Bounds on the lowest ²Σ⁺ and ⁴Σ⁺ levels of LiH₃³⁺ (line with spacings R, 2R/3 and R, R = 1.5 bohr)

Three electrons move in the continuum around fixed nuclei: Li, H(1), H(2) and H(3) lie on a line in that order, with spacings R, 2R/3 and R, where R = 1.5. In atomic units Ĥ = h₁ + h₂ + h₃ + 1/r₁₂ + 1/r₁₃ + 1/r₂₃, with h = −∇²/2 − 3/r_Li − 1/r_H(1) − 1/r_H(2) − 1/r_H(3). Energies omit the nuclear repulsion, 1/1 + 1/1.5 + 3/1.5 + 1/2.5 + 3/2.5 + 3/4 ≈ 6.017. The point group is C∞v, of whose rotations about the z axis only multiples of 45° are used to sort the states. In each of the sectors ²Σ⁺ (totally symmetric) and ⁴Σ⁺, the levels are E₀ ≤ E₁ ≤ …, with each multiplet counted once. Enclose E₀.

Bounds are rounded outwards (lower ones and ρ down, upper ones up). Percentage gaps come from the printed numbers.

The simplest bound unites the centres. With the hydrogen-like g_A = −∇²/2 − 6/r_A, h = (1/2)g_Li + (1/6)g_H(1) + (1/6)g_H(2) + (1/6)g_H(3), so dropping the repulsion and filling each g's shells gives at least −40.5 for doublets (1s² 2s) and −27 for quartets (1s 2s 2p). The states of h below −0.84 are counted by the eigenvalues above 1 of its Birman–Schwinger kernel. Expanding that in 2024 Sturmians, with a bound on the rest, shows that eigenvalue number 30 is at most 0.979, so there are only 29: 11×σ + 5×π + 3×δ + φ. Gaussian orbitals |i⟩ approximate those, and 2×π + 4×σ more allow for correlation. Bounds on their residuals prove h ≥ Σ eᵢ|i⟩⟨i| − 0.84(1 − P), where P projects on all 37. These are the main ones used below, with their radius about the centre of charge, their mean inverse distance from each kind of centre (which shows where they sit) and their e:

orbital | √⟨r²⟩ | ⟨1/r_Li⟩ | ⟨1/r_H(1)⟩ | ⟨1/r_H(2)⟩ | ⟨1/r_H(3)⟩ | e
1σ | 1.42 | 2.98 | 0.69 | 0.41 | 0.25 | −5.835
2σ | 1.16 | 0.66 | 1.41 | 1.11 | 0.46 | −3.476
3σ | 1.98 | 0.56 | 0.75 | 0.94 | 0.80 | −2.498
1π | 1.80 | 0.77 | 0.65 | 0.46 | 0.29 | −2.360
4σ | 2.5 | 0.80 | 0.45 | 0.33 | 0.22 | −2.036
5σ | 2.6 | 0.50 | 0.60 | 0.71 | 0.76 | −1.824
6σ | 2.8 | 0.45 | 0.54 | 0.45 | 0.51 | −1.525
1δ | 2.7 | 0.43 | 0.44 | 0.38 | 0.28 | −1.427
1φ | 3.9 | 0.29 | 0.30 | 0.28 | 0.23 | −0.942

Without repulsion a configuration has its bare energy, the sum of its e. Bazley's projection restores part of the repulsion: by Cauchy–Schwarz, 1/r₁₂ is at least the operator that is (Q r₁₂ Q)⁻¹ on a set Q of orbital pairs and 0 elsewhere. One use of it is to split Ĥ into pairs, as half the sum of hᵢ + hⱼ + 2/rᵢⱼ. Each term is then above −8.279 (³Σ⁺) as a triplet and −8.788 (¹Σ⁺) as a singlet. That gives (3/4)(−8.279 − 8.788) ≥ −12.801 for doublets, which have on average 3/2 pairs of each kind, and (3/2)(−8.279) ≥ −12.419 for quartets, whose three pairs are all triplets. With the three projected repulsions kept together, a state with an electron outside P is only known to lie above the other two electrons' bound plus that electron's −0.84. That is a ceiling on the bounds, at −10.121 − 0.84 = −10.961 for doublets and −8.768 − 0.84 = −9.608 for quartets. With all pairs in Q, the sectors with the lowest bounds are:

sector | lowest configuration | bare | configurations | E₀ ≥
²Σ⁺ | (1σ)² 2σ | −5.835 − 5.835 − 3.476 = −15.146 | 2197 | −12.539
²Π | (1σ)² 1π | −5.835 − 5.835 − 2.360 = −14.030 | 2852 | −11.369
²Δ | (1σ)² 1δ | −5.835 − 5.835 − 1.427 = −13.097 | 2054 | ceiling
²Φ | (1σ)² 1φ | −5.835 − 5.835 − 0.942 = −12.612 | 1356 | ceiling
⁴Σ⁺ | 1σ 2σ 3σ | −5.835 − 3.476 − 2.498 = −11.809 | 899 | −10.341
⁴Π | 1σ 2σ 1π | −5.835 − 3.476 − 2.360 = −11.671 | 1339 | −10.049
⁴Δ | 1σ 2σ 1δ | −5.835 − 3.476 − 1.427 = −10.738 | 937 | ceiling
⁴Σ⁻ | 1σ (1π)² | −5.835 − 2.360 − 2.360 = −10.555 | 609 | ceiling
⁴Φ | 1σ 2σ 1φ | −5.835 − 3.476 − 0.942 = −10.253 | 621 | ceiling

The next bare energies in ²Σ⁺ are (1σ)² 3σ at −14.168, (1σ)² 4σ at −13.706 and (1σ)² 5σ at −13.494. The next bare energies in ⁴Σ⁺ are 1σ 2σ 4σ at −11.347, 1σ 2σ 5σ at −11.135 and 1σ 2σ 6σ at −10.836. With Q limited to pairs of the lowest orbitals (50 s in all), the ceiling and the first two levels' bounds are:

orbitals | ²Σ⁺ ceiling | E₀ ≥ | E₁ ≥ | ⁴Σ⁺ ceiling | E₀ ≥ | E₁ ≥
2 | −11.142 | −12.801 | −12.747 | −9.646 | −11.305 | −10.843
3 | −11.134 | −12.735 | −12.331 | −9.628 | −10.825 | −10.613
5 | −11.130 | −12.732 | −12.327 | −9.628 | −10.825 | −10.613
7 | −11.102 | −12.700 | −11.917 | −9.623 | −10.391 | −10.309
12 | −11.093 | −12.685 | −11.903 | −9.619 | −10.383 | −10.017
18 | −11.085 | −12.677 | −11.893 | −9.618 | −10.375 | −9.921
29 | −11.080 | −12.670 | −11.886 | −9.617 | −10.368 | −9.918
34 | −11.048 | −12.634 | −11.850 | −9.615 | −10.361 | −9.909
37 | −10.961 | −12.539 | −11.754 | −9.608 | −10.341 | −9.891

For a normalized ψ of K symmetrized correlated Gaussians, λ = ⟨Ĥ⟩ is an upper bound and r = (Ĥ − λ)ψ is the residual. If λ < ρ ≤ E₁, then (Ĥ − E₀)(Ĥ − ρ) ≥ 0, which gives Temple's E₀ ≥ λ − ‖r‖²/(ρ − λ). Even with half its kinetic energy, h is certified to stay above −11.9. So with T the electrons' kinetic energy and any s > 0, Ĥ + c ≥ (T + s)/2 for c = 35.7 + s/2. Dividing the product by Ĥ + c discounts the residual's short wavelengths, and gives the weighted bound E₀ ≥ λ − μ(ρ + c)/(ρ − λ) for a certified μ ≥ 2⟨r|(T + s)⁻¹|r⟩. Both norms are rounded up far enough to cover the rounding of λ.

²Σ⁺ has ρ = −11.754, s = 10 and c = 40.7:

K | λ | ‖r‖² | μ | Temple's bound | weighted bound | seconds
4 | −12.191 | 26.4 | 0.209 | −72.7 | −26.035 | 0.4
8 | −12.293 | 14.5 | 0.0923 | −39.2 | −17.250 | 0.8
16 | −12.339 | 14.0 | 0.0503 | −36.3 | −14.828 | 1.6
32 | −12.362 | 8.42 | 0.0163 | −26.3 | −13.139 | 4.4
64 | −12.369 | 4.37 | 0.00492 | −19.48 | −12.601 | 15
128 | −12.3712 | 2.52 | 0.00112 | −16.46 | −12.4238 | 54
256 | −12.3717 | 1.24 | 0.000236 | −14.38 | −12.3828 | 210

In the last row ρ − λ = 0.6177, so the weighted bound subtracts 0.000236·28.946/0.6177 ≤ 0.0111.

⁴Σ⁺ has ρ = −9.891, s = 10 and c = 40.7:

K | λ | ‖r‖² | μ | Temple's bound | weighted bound | seconds
4 | −10.098 | 18.4 | 0.162 | −99.0 | −34.210 | 0.4
8 | −10.208 | 14.1 | 0.103 | −54.7 | −20.219 | 0.8
16 | −10.265 | 9.66 | 0.0615 | −36.1 | −15.332 | 1.5
32 | −10.296 | 8.14 | 0.0243 | −30.4 | −12.145 | 4.9
64 | −10.307 | 3.73 | 0.00784 | −19.28 | −10.888 | 16
128 | −10.310 | 2.11 | 0.00219 | −15.35 | −10.472 | 60
256 | −10.3118 | 1.36 | 0.000470 | −13.55 | −10.3463 | 230

In the last row ρ − λ = 0.4208, so the weighted bound subtracts 0.000470·30.809/0.4208 ≤ 0.0345.

Here are the lower bounds together. In brackets is each one's gap to the best upper bound, relative to the ionization energy (the ion's ground energy, from a separate trial function, less this level's upper bound: −9.975 + 12.371 = 2.396 for ²Σ⁺) and the mean electron repulsion (1.385 for ⁴Σ⁺).

method | ²Σ⁺ | ⁴Σ⁺
united centres | −40.5 (1174%) | −27 (1205%)
bare | −15.146 (116%) | −11.809 (108%)
pairs | −12.801 (18%) | −12.419 (152%)
Bazley, 37 orbitals | −12.539 (7.0%) | −10.341 (2.1%)
Temple | −14.38 (84%) | −13.55 (234%)
weighted | −12.3828 (0.46%) | −10.3463 (2.5%)
E₀ ∈ | [−12.3828, −12.3717] | [−10.341, −10.3118]

⁴Σ⁺ − ²Σ⁺ is in [2.0307, 2.0710], and the first row whose bound on ⁴Σ⁺ proves that order is "bare". Adding at least 6.016 for the centres puts ²Σ⁺ above −6.367, at least 1.355 above separated ground-state Li⁺ + H + H⁺ + H⁺ (at most −(3 − 5/16)² − 1/2 ≤ −7.722, by a screened 1s² trial function). Adding at least 6.016 for the centres puts ⁴Σ⁺ above −4.325, at least 1.175 above separated ground-state Li²⁺ + H + H + H⁺ (−9/2 − 1/2 − 1/2 = −5.5). The lowest doublet is ²Σ⁺, as the same methods give ²Π ≥ −11.369 and at least −10.961 in every other sector. The lowest quartet is ⁴Σ⁺, as the same methods give ⁴Π ≥ −10.049 and at least −9.608 in every other sector. The last trial functions have these means, which are not bounds (Σ runs over the electrons or their pairs, and equivalent centres are averaged):

state | kinetic energy | r₁₂ | Σ1/rᵢⱼ | Σ1/r_Li | Σ1/r_H(1) | Σ1/r_H(2) | Σ1/r_H(3)
²Σ⁺ | 8.360 | 1.92 | 2.489 | 5.822 | 2.521 | 2.116 | 1.117
⁴Σ⁺ | 6.969 | 2.64 | 1.385 | 3.998 | 2.640 | 2.273 | 1.757